The spinless Salpeter equation for a particle of mass 1 in a Coulomb potential with a Gaussian well

In the continuum in three dimensions (ħ = c = 1), H = √(p² + 1) + V(r), with V = −0.45/r − 0.3e^(−0.5r²). Bound the lowest level E for ℓ = 0, 1 and 2. Gaps are relative to the binding energy below 1.

Bounds are rounded outwards (lower ones down, upper ones up). Gaps and other percentages come from the printed numbers.

Two local substitutes for the root give lower bounds. One is Herbst's inequality, which in the sector ℓ is |p| ≥ C/r with C = 2Γ(ℓ/2 + 1)²/Γ(ℓ/2 + ½)². It's applied after √(p² + 1) ≥ s|p| + √(1 − s²) for any s in [0, 1]. The other uses that the square root is operator monotone: for any φ(r), 1 + p² ≥ M = 1 + φ′ + (2ℓ + 2)φ/r − φ², so H ≥ V + √M if M ≥ 0. From above, the root lies below each tangent (1 + p² + μ²)/(2μ), which gives a Schrödinger operator, and Ritz's method can take it exactly in momentum space. All bounds are proved in interval arithmetic. Brackets show the gap to the best bound on the other side.

For ℓ = 0, where the binding energy is about 0.236 (uncertified):
- With C = 2/π and s = 0.77, V + 0.77C/r ≥ −0.1849, with its minimum at r ≈ 0.54, and the mass adds about 0.6380, so E ≥ 0.453 (133%).
- φ = 0.5/r gives M = 0.25/r² + 1 and E ≥ 0.144 (264%), tightest at r ≈ 0.23.
- φ = 0.305/r + 0.74r/(0.05 + r) gives M = 0.211975/r² + 1 + 1.7686/(0.05 + r) − 0.74r/(0.05 + r)² − 0.5476r²/(0.05 + r)² and E ≥ 0.669 (41%), tightest at r ≈ 0.034, 0.68 and ∞.
- φ = 0.32/r + 0.646r/(0.05 + r) + 0.67r/(4 + r²) gives M = 0.2176/r² + 1 + 1.52456/(0.05 + r) − 0.646r/(0.05 + r)² − 0.417316r²/(0.05 + r)² + 1.5812/(4 + r²) − 0.86564r²/((0.05 + r)(4 + r²)) − 1.7889r²/(4 + r²)² and E ≥ 0.700 (28%), tightest at r ≈ 0.090, 0.67 and 4.2.
- The best φ solves a Klein–Gordon problem: a validated node count shows 1 + p² ≥ max(0.712 − V, 0)², so E ≥ 0.712 (23%).
- The nonrelativistic tangent μ = 1 adds 1 to the level of p²/2 + V, at most −0.1544, so E ≤ 0.846 (57%).
- The tangent μ = 1.27 adds about 1.0287 to the level of p²/2.54 + V, at most −0.2066, so E ≤ 0.823 (47%).
- The radial function e^(−r) has ⟨V⟩ ≈ −0.5782 and ⟨p²⟩ = 1, so Jensen's inequality would put its kinetic term below 1.4143. Its momentum density, ∝ p²/(p² + 1)⁴, gives about 1.3581, so E ≤ 0.780 (29%).
- Polynomials of 4, 6 and 8 terms times e^(−2r) give E ≤ 0.7751, 0.7682 and 0.7668 (3.4 s).
So 0.712 ≤ E ≤ 0.7668, a gap of 23%. The last Ritz step gained 2.6% of that.

For ℓ = 1, where the binding energy is about 0.0268 (uncertified):
- With C = π/2 and s = 0.41, V + 0.41C/r ≥ 0, with its minimum at r → ∞, and the mass adds about 0.91209, so E ≥ 0.9120 (228%).
- φ = 1.5/r gives M = 2.25/r² + 1 and E ≥ 0.9539 (72%), tightest at r ≈ 4.8.
- φ = 0.64/r + 0.23r/(2 + r) gives M = 1.5104/r² + 1 + 0.8556/(2 + r) − 0.23r/(2 + r)² − 0.0529r²/(2 + r)² and E ≥ 0.9717 (5.7%), tightest at r ≈ 9.7.
- φ = 0.551/r + 0.233r/(2 + r) + 0.66e^(−r) gives M = 1.349399/r² + 1 + 0.908234/(2 + r) − 0.233r/(2 + r)² − 0.054289r²/(2 + r)² + 1.91268e^(−r)/r − 0.66e^(−r) − 0.30756r e^(−r)/(2 + r) − 0.4356e^(−2r) and E ≥ 0.97246 (2.8%), tightest at r ≈ 1.9, 5.4 and ∞.
- The best φ gives E ≥ 0.973160 (0.22%).
- The nonrelativistic tangent μ = 1 adds 1 to the level of p²/2 + V, at most −0.0257233, so E ≤ 0.974277 (4.2%).
- The tangent μ = 1.028 adds about 1.0003813 to the level of p²/2.056 + V, at most −0.0264851, so E ≤ 0.973897 (2.8%).
- The radial function r e^(−0.25r) has ⟨V⟩ ≈ −0.0567865 and ⟨p²⟩ = 0.0625, so Jensen's inequality would put its kinetic term below 1.0307765. Its momentum density, ∝ p⁴/(p² + 0.0625)⁶, gives about 1.0302718, so E ≤ 0.973486 (1.2%).
- Polynomials of 4, 6 and 8 terms times r e^(−0.4r) give E ≤ 0.973345, 0.973230 and 0.973218 (3.6 s).
So 0.973160 ≤ E ≤ 0.973218, a gap of 0.22%. The last Ritz step gained 21% of that.

For ℓ = 2, where the binding energy is about 0.0114 (uncertified):
- With C = 8/π and s = 0.25, V + 0.25C/r ≥ 0, with its minimum at r → ∞, and the mass adds about 0.96825, so E ≥ 0.9682 (179%).
- φ = 2.5/r gives M = 6.25/r² + 1 and E ≥ 0.9836 (44%), tightest at r ≈ 14.
- φ = 0.323/r + 0.1506r/(2 + r) gives M = 1.510671/r² + 1 + 0.9569124/(2 + r) − 0.1506r/(2 + r)² − 0.02268036r²/(2 + r)² and E ≥ 0.988587 (0.41%), tightest at r ≈ 17.
- φ = 0.331/r + 0.15049r/(2 + r) − 0.0012r e^(−0.2r) gives M = 1.545439/r² + 1 − 0.0076056e^(−0.2r) + 0.00024r e^(−0.2r) + 0.95380562/(2 + r) − 0.00000144r²e^(−0.4r) + 0.000361176r²e^(−0.2r)/(2 + r) − 0.15049r/(2 + r)² − 0.0226472401r²/(2 + r)² and E ≥ 0.988610 (0.21%), tightest at r ≈ 14, 30 and ∞.
- The best φ gives E ≥ 0.98863288 (0.0055%).
- The nonrelativistic tangent μ = 1 adds 1 to the level of p²/2 + V, at most −0.011250830, so E ≤ 0.98874917 (1.0%).
- The tangent μ = 1.011 adds about 1.000059842 to the level of p²/2.022 + V, at most −0.011374650, so E ≤ 0.98868520 (0.46%).
- The radial function r² e^(−0.15r) has ⟨V⟩ ≈ −0.022500813 and ⟨p²⟩ = 0.0225, so Jensen's inequality would put its kinetic term below 1.011187421. Its momentum density, ∝ p⁶/(p² + 0.0225)⁸, gives about 1.011140291, so E ≤ 0.98863948 (0.058%).
- Polynomials of 4, 6 and 8 terms times r² e^(−0.25r) give E ≤ 0.98866421, 0.98863429 and 0.98863351 (3.3 s).
So 0.98863288 ≤ E ≤ 0.98863351, a gap of 0.0055%.

The step from ℓ = 0 to ℓ = 1 is therefore between 0.206 and 0.262.